Weighted clusters for the spin-1/2 ring-exchange model on a bond-depleted simple cubic lattice, J = (1, 0.8), K = 0.05

Spins 1/2 sit on an infinite simple cubic lattice with 1/4 of its bonds removed. Its 3D cell has four sites (A1 to A3, B), and B(0,1,0) is B shifted by (0,1,0) cells. Each cell's nine bonds form two symmetry classes:
class 1, J₁ = 1: A1–B, A2–B, A3–B(0,1,0) (making three-arm stars)
class 2, J₂ = 0.8: A1–A2(0,0,1), A1–A2(1,1,1), A1–A3, A1–A3(1,0,1), A2–A3, A2–A3(0,−1,−1) (making a connected net)
H = Σ J Sᵢ·Sⱼ + K Σ R counts each bond once, with K = 0.05 and ħ = 1. Each cell has a term R on the rings A1–A2(0,0,1)–A3(0,−1,0)–B, A1–A2(1,1,1)–B(1,1,1)–A3(1,0,1) and A1–A3–A2–B. It is the cyclic permutation of the four spins plus its inverse. Bound the ground-state energy per site, e.

Bounds are rounded outwards (lower ones down, upper ones up). Unless stated otherwise, gaps and percentages come from the printed numbers.

Let c₁, c₂ be the means of ⟨S·S⟩ over each class and r that of ⟨R⟩ over the rings. Then e = 0.75 c₁ + 1.2 c₂ + 0.0375 r. One bond has S·S = −3/4, 1/4 at total spin 0, 1, with levels −0.75, 0.25 in class 1; −0.6, 0.2 in class 2. R lies between −2 and 2. Term by term, e ≥ −(3/4) × 0.75 − (3/2) × 0.6 − (3/4) × 0.1 = −1.5375.

Any state bounds e from above. These repeat a unit along the given cell vectors, perhaps with commuting or disjoint gates on top, so that interval arithmetic can evaluate them on the infinite lattice.
optimized unit | repeated by | e ≤
eight unentangled spins | (1,1,0) (1,0,1) (0,1,1) | −0.4875 + 10⁻⁶
one 16-site cluster | (1,2,1) (1,0,1) (1,0,−1) | −0.5750
one 16-site cluster joined by four 4-site gates | (2,2,0) (1,0,1) (0,1,1) | −0.6078

For Anderson's cluster bound, spread one cell's total couplings, 3 for c₁, 4.8 for c₂ and 0.15 for r, over the matching terms in a cluster, to make an operator W. Averaged over its symmetry copies, ⟨W⟩ = 4e in the ground state, so e ≥ λ/4 for its lowest eigenvalue λ. The weights can be tuned, and other terms added with weights that cancel over equivalent places, since neither changes that average. These are six of 48 clusters tried with tuned weights, each the best trade-off of bound and simplicity in its size range, except II, picked as a weaker contrast:
I, a class-2 bond with four of its eight neighbours: A1, A2(0,0,1), A3(0,−1,0), B, A3, A3(1,0,1)
II, B with its three neighbours and three further sites: B, A1, A2, A3(0,−1,0), A3, A2(0,0,1), A1(−1,−1,−1)
III, A1 with its five neighbours and two further sites: A1, B, A3, A2(0,0,1), A3(1,0,1), A2(1,1,1), A2, A3(0,−1,0)
IV, B with its three neighbours and seven further sites: B, A1, A2, A3(0,−1,0), A1(−1,−1,−1), A3, A2(0,0,1), A1(0,−1,0), A1(0,0,−1), A2(0,−1,0), A3(0,−1,−1)
V, B with its three neighbours and nine further sites: B, A1, A2, A3(0,−1,0), A3, A2(0,0,1), A1(−1,−1,−1), A1(0,−1,0), A1(0,0,−1), A2(0,−1,0), A3(1,0,1), A3(0,−1,−1), A2(1,1,1)
VI, B with its three neighbours and ten further sites: B, A1, A2, A3(0,−1,0), A1(−1,−1,−1), A3, A2(0,0,1), A1(0,−1,0), A1(0,0,−1), A2(0,−1,0), A3(0,−1,−1), A3(1,0,1), A2(1,1,1), B(1,1,1)

The table has certified lower bounds on e, with the number of free weights in brackets. The gap is from a row's best bound to the best trial state's energy, relative to 0.6172, that state's depth below the infinite-temperature energy 0.009375.
cluster | sites | bonds by class | equal weights | tuned weights | added pair terms | added four-site terms | gap | seconds
I | 6 | 2+4 | −0.7628 | −0.7299 (4) | −0.7294 (5) | −0.7279 (7) | 19% | 0.1
II | 7 | 3+6 | −0.7569 | none free | none free | none free | 24% | <0.1
III | 8 | 3+6 | −0.7406 | −0.6893 (3) | −0.6887 (5) | −0.6886 (11) | 13% | 0.2
IV | 11 | 3+10 | −0.6800 | −0.6705 (6) | −0.6583 (18) | not run | 8.2% | 0.5
V | 13 | 3+12 | −0.6634 | −0.6624 (1) | −0.6568 (3) | none free | 7.9% | 1
VI | 14 | 5+12 | −0.6910 | −0.6620 (9) | −0.6543 (33) | not run | 7.5% | 5
On VI, tuned weights close 35% of the gap from −0.6910 and added pair terms 9.3%. The 6 sites of I beat the 7 of II by 0.029.

Number the sites of V from 1 to 13. Each row's terms share its weight evenly.
for | terms | equal weight | mean in a ground state of that W | tuned weight
c₁ | 1–2, 1–3, 1–4 | 3 | −0.372 | 3
c₂ | 2–5, 2–6, 3–5, 3–7, 4–6, 4–7 | 2.4 | −0.309 | 2.6
c₂ | 2–11, 2–13, 3–9, 3–12, 4–8, 4–10 | 2.4 | −0.344 | 2.2
r | 2–5–3–1, 2–6–4–1, 7–3–1–4 | 0.15 | 0.198 | 0.15
Equal weights let c₂ be −0.344 on 2–11 but −0.309 on the equivalent 2–5. Tuning gives these two terms the weights 0.37 and 0.43, and both means become −0.326 in a mixture of the tuned W's lowest states. For total Sᶻ = 3/2, 5/2, 7/2, 9/2, 11/2, W's lowest levels are −2.6496, −2.6496, −2.6496, −1.7254, −0.5184, and no other sector goes below the least of them. With these rounded weights, interval Cholesky factorization proves W ≥ −2.6496, so e ≥ −0.6624.

That optimum still tells apart operators that the lattice makes equivalent. Added terms equalize the sets (a) and (b) in turn.
set | added terms | mean just before its turn | weight
(a) | S·S on 2–3, 2–4, 3–4 | 0.213 | −0.66
(a) | S·S on 8–10, 9–12, 11–13 | 0.250 | 0.66
(b) | S·S on 5–6, 5–7, 6–7 | 0.243 | 0.61
(b) | S·S on 8–11, 9–13, 10–12 | 0.231 | −0.61
The four earlier weights are now 3, 2.39, 2.41, 0.15. With this rounding, W ≥ −2.6272, so e ≥ −0.6568, a gain of 0.0056. With unrounded weights, the two steps bring 78% and 22% of the gain.

The best lower bound is the table's entry for VI with added pair terms, whose certificate isn't printed. So −0.6543 ≤ e ≤ −0.6078, which is 0.1203 to 0.1668 below the unentangled state's −0.4875. Diagonalizing 16 sites with periods (1,1,2) (1,−1,0) (0,1,−1) gives an uncertified −0.6574, which the lower bound rules out for the infinite lattice.
uncertified mean | optimum of cluster VI | best trial state | difference × coefficient in e
c₁ | −0.3743 | −0.3632 | 0.0083
c₂ | −0.3181 | −0.2843 | 0.0406
r | 0.2209 | 0.1550 | −0.0025
The last column adds up to 0.0464, which differs from cluster VI's gap of 0.0465 owing to rounding.

Retuning cluster V, without added terms, at other values of K gives these bounds, beside its uncertified means:
K | e ≥ | c₁ | c₂ | r
−0.55 | −0.9962 | −0.30 | −0.27 | 1.10
−0.35 | −0.8550 | −0.36 | −0.30 | 0.85
−0.15 | −0.7389 | −0.38 | −0.32 | 0.68
0.25 | −0.6948 | −0.30 | −0.28 | −0.72
0.45 | −0.8525 | −0.24 | −0.20 | −1.28
0.85 | −1.3050 | −0.19 | −0.13 | −1.58
Used as a trial state at another K, the original ground state has energy e + (0.75 r)(K − 0.05), which can't be below that row's bound. Since e ≤ −0.6078, K = 0.25 gives r ≥ (−0.6948 + 0.6078)/0.15 ≥ −0.580 and K = −0.35 gives r ≤ (−0.8550 + 0.6078)/(−0.3) ≤ 0.824.